Bounds on ground-state correlations in the spinless t–V model on a chain with triangles, four-rings and four sites per cell at n = 1/2

Spinless fermions move on an infinite one-dimensional lattice with sites A, B, C and D in each cell. Each cell's bonds, with the far end's cell offset in brackets, are of three types:
  α: A–B, A–D, B–D
  β: A–C, B–C, C–D
  γ: A–D(1), B–A(1), D–B(1)
Coordination numbers are 5 for A, B and D, and 3 for C.

  H = Σ_bonds [−t T_ij + V q_i q_j],

with T_ij = c†_i c_j + h.c. and q_i = n_i − ½. Here t = 1 and V = 4. There are n = 1/2 fermions per site, or 2 per cell, and e is the ground-state energy per site. What can be proved about ⟨q(A0) q(B0)⟩ and ⟨q(A0)⟩ and about other local means, in any ground state averaged over the translations and point symmetries of H? Sites are named by position, so B1 is site B of cell 1.

Bounds and proved ranges are rounded outwards (lower ends down, upper ends up), and a tiny safety margin can shift even round values. Percentages and ratios come from the printed numbers.

The state's expectation values (moments) have the given density, and obey four more kinds of constraint. Minimizing and maximizing a mean over all symmetric moments that do so is a semidefinite program, whose dual certifies the range.

Positivity: ⟨O†O⟩ ≥ 0 for every O on one bond, and for all linear combinations of the following. Operators are taken from windows: those of radius 0 to 4, counted in bonds, around the site C0 hold 1, 4, 10, 18 and 26 sites. The largest supplies c_i. That of radius 2 supplies n_i; c†_i c_j; c_i c_j; q_i c_j; q_i c_l. Here a pair i, j is a bond; l is two bonds from i. Adjoints are included. Positivity is also imposed for all O on the sites A0 B0 C0 D0 A1. These involve 514 moments and give e ≥ −1.625.

Energy: a ground state lies below every trial state. Uncorrelated sites, filled at random, have energy 0. A Hartree–Fock state in a quadrupled cell (densities that differ by up to 0.88 on equivalent sites) gives e ≤ −1.398. Matrix-product states of bond dimension 16 and 40 give e ≤ −1.426 and −1.430. So the moments' energy is held below −1.430.

Stationarity: ⟨[H, O]⟩ = 0 for every number-conserving O. A search among O of low degree gave nine independent equations with no new moments, raising the bound to −1.624. An example follows.
O = c†_i c_j − h.c., with i = C0, j = A0, gives after merging equivalent terms
  −2⟨q(A0)⟩ + 2⟨q(C0)⟩ − 2⟨T(A0,B0)⟩ + 2⟨T(A0,C0)⟩ + 2⟨T(C0,D1)⟩ − 8⟨q(D1) T(A0,C0)⟩ = 0.
From the best trial state's unrounded means these terms are about −0.047, −0.142, −0.246, 0.823, −0.061 and −0.345, with sum −0.018. Without stationarity, the moments found at the lowest and highest ⟨q(A0) q(B0)⟩ make it −0.08 and 0.01.

Stability: the state is a ground state of H − μN for some chemical potential μ, so ⟨O†[H − μN, O]⟩ ≥ 0. This is imposed for linear combinations of one-site operators from the window of radius 2. Since μ is unknown, they have to conserve N. For Hermitian O it is the sum rule ⟨[O, [H, O]]⟩ ≥ 0:
  O = q(A0) gives 2⟨T(A0,B0)⟩ + ⟨T(A0,C0)⟩ + 2⟨T(A0,D1)⟩ ≥ 0.

The table has the proved ranges as constraints are added, and then as some are weakened again.
constraints | ⟨q(A0) q(B0)⟩ | ⟨q(A0)⟩ | seconds
single bonds and energy | −0.250 to 0.250 | −0.167 to 0.167 | <0.1
positivity and energy | −0.084 to 0.071 | −0.091 to 0.122 | 3
+ stationarity | −0.084 to 0.063 | −0.082 to 0.086 | 3
+ stability | −0.084 to 0.063 | −0.082 to 0.086 | 3
all four, with the mean-field ceiling −1.398 | −0.084 to 0.077 | −0.093 to 0.093 | 3
no energy ceiling | −0.084 to 0.250 | −0.166 to 0.151 | 3
no energy ceiling and no stability | −0.084 to 0.250 | −0.166 to 0.166 | 3
For ⟨q(A0) q(B0)⟩, stationarity narrows the range by 5.2%. With no ceiling it is 2.3 times as wide. For ⟨q(A0)⟩, stationarity narrows the range by 21%. With no ceiling it is 1.9 times as wide.

With all constraints, the proved ranges are these, beside uncertified values.
mean | bonds apart | proved range | best trial state | mean field
⟨q(A0)⟩ | 0 | −0.082 to 0.086 | 0.024 | 0.012
⟨q(C0)⟩ | 0 | −0.257 to 0.244 | −0.071 | −0.037
⟨T(A0,B0)⟩ | 1 | −0.087 to 0.379 | 0.123 | 0.143
⟨T(A0,C0)⟩ | 1 | −0.001 to 0.537 | 0.412 | 0.407
⟨T(A0,D1)⟩ | 1 | −0.001 to 0.569 | 0.266 | 0.238
⟨T(A0,B2)⟩ | 2 | −0.270 to 0.290 | 0.001 | 0.006
⟨T(C0,A1)⟩ | 2 | −0.203 to 0.179 | −0.031 | −0.030
⟨T(A0,A1)⟩ | 2 | −0.292 to 0.206 | −0.071 | −0.055
⟨q(A0) q(B0)⟩ | 1 | −0.084 to 0.063 | −0.066 | −0.070
⟨q(A0) q(D1)⟩ | 1 | −0.243 to −0.078 | −0.133 | −0.122
⟨q(A0) q(C0)⟩ | 1 | −0.148 to −0.008 | −0.077 | −0.077
⟨q(C0) q(A1)⟩ | 2 | −0.063 to 0.138 | 0.009 | −0.001
⟨q(A0) q(B2)⟩ | 2 | −0.083 to 0.244 | 0.063 | 0.059
⟨q(A0) q(A1)⟩ | 2 | −0.097 to 0.173 | 0.007 | −0.001

The ranges exclude none of the mean-field values. The energy itself is known to 14% of the 1.430 gained over the uncorrelated sites: −1.624 ≤ e ≤ −1.430.